Rydberg blockade on a triangulated polyhedron with 17 vertices, at detuning Δ = 3

Among 17 atoms, the blockaded pairs are the path 1–2–…–17, 1–3, 1–4, 1–15, 1–16, 2–6, 2–7, 2–16, 3–5, 3–6, 4–9, 4–15, 5–8, 5–9, 6–8, 7–11, 7–12, 7–16, 8–10, 8–11, 9–14, 9–15, 10–13, 10–14, 11–13, 12–16, 12–17, 13–17, 14–17, 15–17. No such pair may be doubly excited. In units of half the Rabi frequency, H = −Σ σˣᵢ − Δk on the allowed configurations, where k counts excited atoms and Δ = 3. Bound the lowest energy E₀.

Bounds, including those on Hψ/ψ, ⟨k⟩ and the cliques' levels, are rounded outwards (lower ones down, upper ones up) unless marked ≈. Widths come from the printed bounds.

Keeping the blockade only inside the cliques {1,2,16}, {3,4,5}, {6,7,8}, {9,10,14}, {11,12,13}, {15,17} enlarges the space, which can only lower the energy. Each clique is then a superatom whose drive grows as √size, with lowest level −(3 + √(9 + 4×3))/2 > −3.792 and −(3 + √(9 + 4×2))/2 > −3.562, so E₀ ≥ −5×3.792 − 3.562 = −22.522.

Off-diagonal elements are ≤ 0, so E₀ ≥ min Hψ/ψ for any ψ > 0 (Barta). The N(k) configurations with k excitations leave at most F(k) atoms free to be excited. Take ψ = 1.14ᵏ. Then Hψ/ψ (last column) is lowest for an excited set that leaves the most free:
k | N | such a set | its free atoms | F | −k/1.14 − 3k − 1.14F ≥
0 | 1 | {} | {1…17} | 17 | −19.38
1 | 17 | {1} | {5…14,17} | 11 | −16.42
2 | 91 | {1,5} | {7,10…14,17} | 7 | −15.74
3 | 170 | {1,5,7} | {10,13,14,17} | 4 | −16.2
4 | 85 | {1,5,7,10} | {17} | 1 | −16.65
5 | 5 | {1,5,7,10,17} | {} | 0 | −19.39
So this ψ gives E₀ ≥ −19.39. From above, ψ = 8.2ᵏ weights the rows by N×67.24ᵏ, mostly k = 4 (20.1%) and k = 5 (79.3%). The unrounded weights give ⟨k⟩ ≥ 4.787, so E₀ ≤ −(3 + 2/8.2)⟨k⟩ ≤ −15.52.

Now let ψ be any function of k. Barta gives E₀ ≥ −17.11 if every ratio r(k) = ψ(k+1)/ψ(k) has F(k)r(k) ≤ 17.11 − 3k − k/r(k−1). Rounding each down:
  r(0) = 17.11/17 → 1.006
  r(1) = (17.11 − 3 − 1/1.006)/11 → 1.192
  r(2) = (17.11 − 6 − 2/1.192)/7 → 1.347
  r(3) = (17.11 − 9 − 3/1.347)/4 → 1.47
  r(4) = (17.11 − 12 − 4/1.47)/1 → 2.388
and finally 17.11 − 15 − 5/2.388 ≈ 0.016 ≥ 0. This is a tridiagonal eigenproblem with squared off-diagonals (k+1)F(k) = 17, 22, 21, 16, 5. Rayleigh's upper bound replaces F(k) by its mean (k+1)N(k+1)/N(k), giving 17, 2²×91/17 ≈ 21.4, 3²×170/91 ≈ 16.8, 4²×85/170 ≈ 8.00, 5²×5/85 ≈ 1.47.

Or each excited atom brings its own factor:
atoms | neighbours | factor | true occupation ≈
1, 2, 4, 5, 6, 10, 11, 12, 14, 17 | 1: {2,3,4,15,16} | 1.33 | 0.36
3, 13 | 3: {1,2,4,5,6} | 0.4 | 0.001
7, 8, 9, 15, 16 | 7: {2,6,8,11,12,16} | 0.98 | 0.18
Of the 369 configurations, none is worse than the first of these three:
  {3,7,9,13} excited, none free: −12 − 2/0.4 − 2/0.98 ≥ −19.041
  {2,4,8,12,14} excited, none free: −15 − 4/1.33 − 1/0.98 ≥ −19.028
  none excited, all free: −10×1.33 − 2×0.4 − 5×0.98 ≥ −19.000
So E₀ ≥ −19.041, against −19.39 with one factor.

Barta's and Rayleigh's bounds, each optimized separately, with parameters counted after symmetry and widths relative to the 1.5653 that driving provably gains below −15:
  ψ(k), from the two tridiagonal eigenvalues (5 parameters): [−17.1023, −15.7356], 87%
  a factor per excited atom (3 parameters): [−19.0233, −15.7724], 208%
  × a function of k (7 parameters): [−16.9575, −15.9224], 66%
  × a factor per free atom (10 parameters): [−16.7423, −16.4298], 20%
  × second-neighbour pair factors (14 parameters): [−16.6306, −16.5580], 4.6%
  eigenvector (all 369 configurations): [−16.5654, −16.5653]

With 14 parameters, the ψ found by minimizing ⟨H⟩ has min Hψ/ψ ≈ −30.07, while Barta's best ψ has ⟨H⟩ ≈ −16.45.

Eigenvectors also give E₀ ≥ −15.4502 at Δ = 2.75 and −17.7019 at 3.25. By concavity in Δ, the ground state's ⟨k⟩ lies between 4(16.5653 − 15.4502) = 4.4604 and 4(17.7019 − 16.5653) = 4.5464. So a measurement finds one of the 5 maximum independent sets with probability ≥ ⟨k⟩ − 4 ≥ 0.4604 (numerically 0.61).